A two-dimensional donor in a disc with a magnetic field: Temple and Lehmann bounds

In effective atomic units, H = ½(−i∇ + A)² − 2/r acts in the 2D continuum region r < 1.5, with ψ = 0 at r = 1.5. The vector potential A_φ = 2r describes a uniform field B = 4. States go as e^(imφ). Enclose E, the second level with m = 0. Levels are counted within that sector.

Bounds, including intermediate ones, are rounded outwards (lower ones down, upper ones up). Gaps and percentages come from the printed numbers.

If E < ρ ≤ E₃, the third level, then (H − E)(H − ρ) ≥ 0. That gives Temple's E ≥ ⟨H⟩ − variance/(ρ − ⟨H⟩) whenever ⟨H⟩ < ρ. Here ½(m/r + A_φ)² = 2r². The term 2r² is at least 0. Removing the wall at r = 1.5 lowers every level, to the Coulomb level n = 5/2, so E₃ ≥ −2²/(2·2.5²) = −0.3200. A share 0.69 of the kinetic energy holds −2/r above its level n = 1/2, −8/0.69. The other 0.31 sees the empty cavity, whose third level exceeds 16.64, so E₃ ≥ 0.31·16.64 − 8/0.69 ≥ −6.436. For a higher floor, a polynomial with two nodes whose local energy Hψ/ψ is proved to exceed 11.87 shows that E₃ does too. Rounding down, take ρ = 11.8.

Put r = 1.5x and write the radial function as f(x). On 0 < x < 1,
  Hf = [−4x f″ − 4f′ − (24 − 81x³)f]/(18x).
The measure is x dx, and f needs f(1) = 0. In two dimensions ⟨H²⟩ diverges without the cusp f′(0) = −6f(0), so that is imposed too. The first three basis functions are
  f₁ = 1 − 6x + 5x²,  Hf₁ = 32/9 − (20/3)x + (9/2)x² − 27x³ + (45/2)x⁴
  f₂ = x² − x³,  Hf₂ = −8/9 + (2/3)x + (4/3)x² + (9/2)x⁴ − (9/2)x⁵
  f₃ = x³ − x⁴,  Hf₃ = −2x + (20/9)x² + (4/3)x³ + (9/2)x⁵ − (9/2)x⁶
i, j | ⟨fᵢ, fⱼ⟩ | ⟨fᵢ, Hfⱼ⟩ | ⟨Hfᵢ, Hfⱼ⟩
1, 1 | 1/6 | 2713/5040 | 56887/15120
1, 2 | −13/420 | −77/720 | −334273/332640
2, 2 | 1/168 | 37/1680 | 6757/23760
1, 3 | −17/840 | −1283/15120 | −45103/45360
2, 3 | 1/252 | 199/10395 | 35153/120120
3, 3 | 1/360 | 1447/83160 | 6324683/19459440

The 2×2 secular equation 432ε² − 3231ε + 5311 = 0 has roots 2.4394 and 5.0398 (rounded up), so E ≤ 5.0398. Lehmann's vector, which maximizes the Temple bound, is near
  f = f₁ + 2f₂ = 1 − 6x + 7x² − 2x³,
  Hf = 16/9 − (16/3)x + (43/6)x² − 27x³ + (63/2)x⁴ − 9x⁵,
with ⟨H⟩ = 143/48 ≈ 2.979 and variance 4.329. Subtracting 4.329/8.821 ≈ 0.491 gives E ≥ 2.488.
The 3×3 secular equation ε³ − 11.5726ε² − 92.6830ε + 317.003 ≈ 0 has roots −7.2482, 2.7156 and 16.106 (rounded up), so E ≤ 2.7156. Lehmann's vector is near
  f = 4f₁ + 10f₂ + f₃ = 4 − 24x + 30x² − 9x³ − x⁴,
  Hf = 16/3 − 22x + (302/9)x² − (320/3)x³ + 135x⁴ − (81/2)x⁵ − (9/2)x⁶,
with ⟨H⟩ = 164737/58707 ≈ 2.806 and variance 1.287. Subtracting 1.287/8.994 ≈ 0.143 gives E ≥ 2.663.

More polynomials close the gap, which is given relative to Δ = E₃ − E ≈ 9.21:
functions | Ritz upper | Temple with Ritz's vector | Lehmann lower | gap/Δ | seconds
2 | 5.1 | −20.0 | 2.6 | 0.27 | 0.003
3 | 2.716 | 2.484 | 2.666 | 0.0054 | 0.003
4 | 2.67094 | 2.66440 | 2.67033 | 6.6e-5 | 0.005
5 | 2.67060 | 2.66988 | 2.67040 | 2.2e-5 | 0.006
7 | 2.67053308 | 2.67053244 | 2.67053264 | 4.8e-8 | 0.01

The lower bound that each floor gives, with three functions:
floor | ρ | Lehmann
free atom | −0.32 | no bound
shared kinetic energy | −6.436 | no bound
local energy | 11.87 | 2.6671
At ρ = 11.8, raising the lower bound from 2.666 to 2.67053264 closes 9.1% of the 3-function gap.

Local-energy bounds on the lowest level at five values of m:
m | lower | upper
1 | 3.4774 | 3.4775
0 | −7.8200 | −7.8199
−1 | −0.5226 | −0.5225
−2 | 1.1715 | 1.1716
−3 | 2.9090 | 2.9091
So E lies above the lowest levels of m = 0, −1 and −2, and below every level of m = 1 and −3.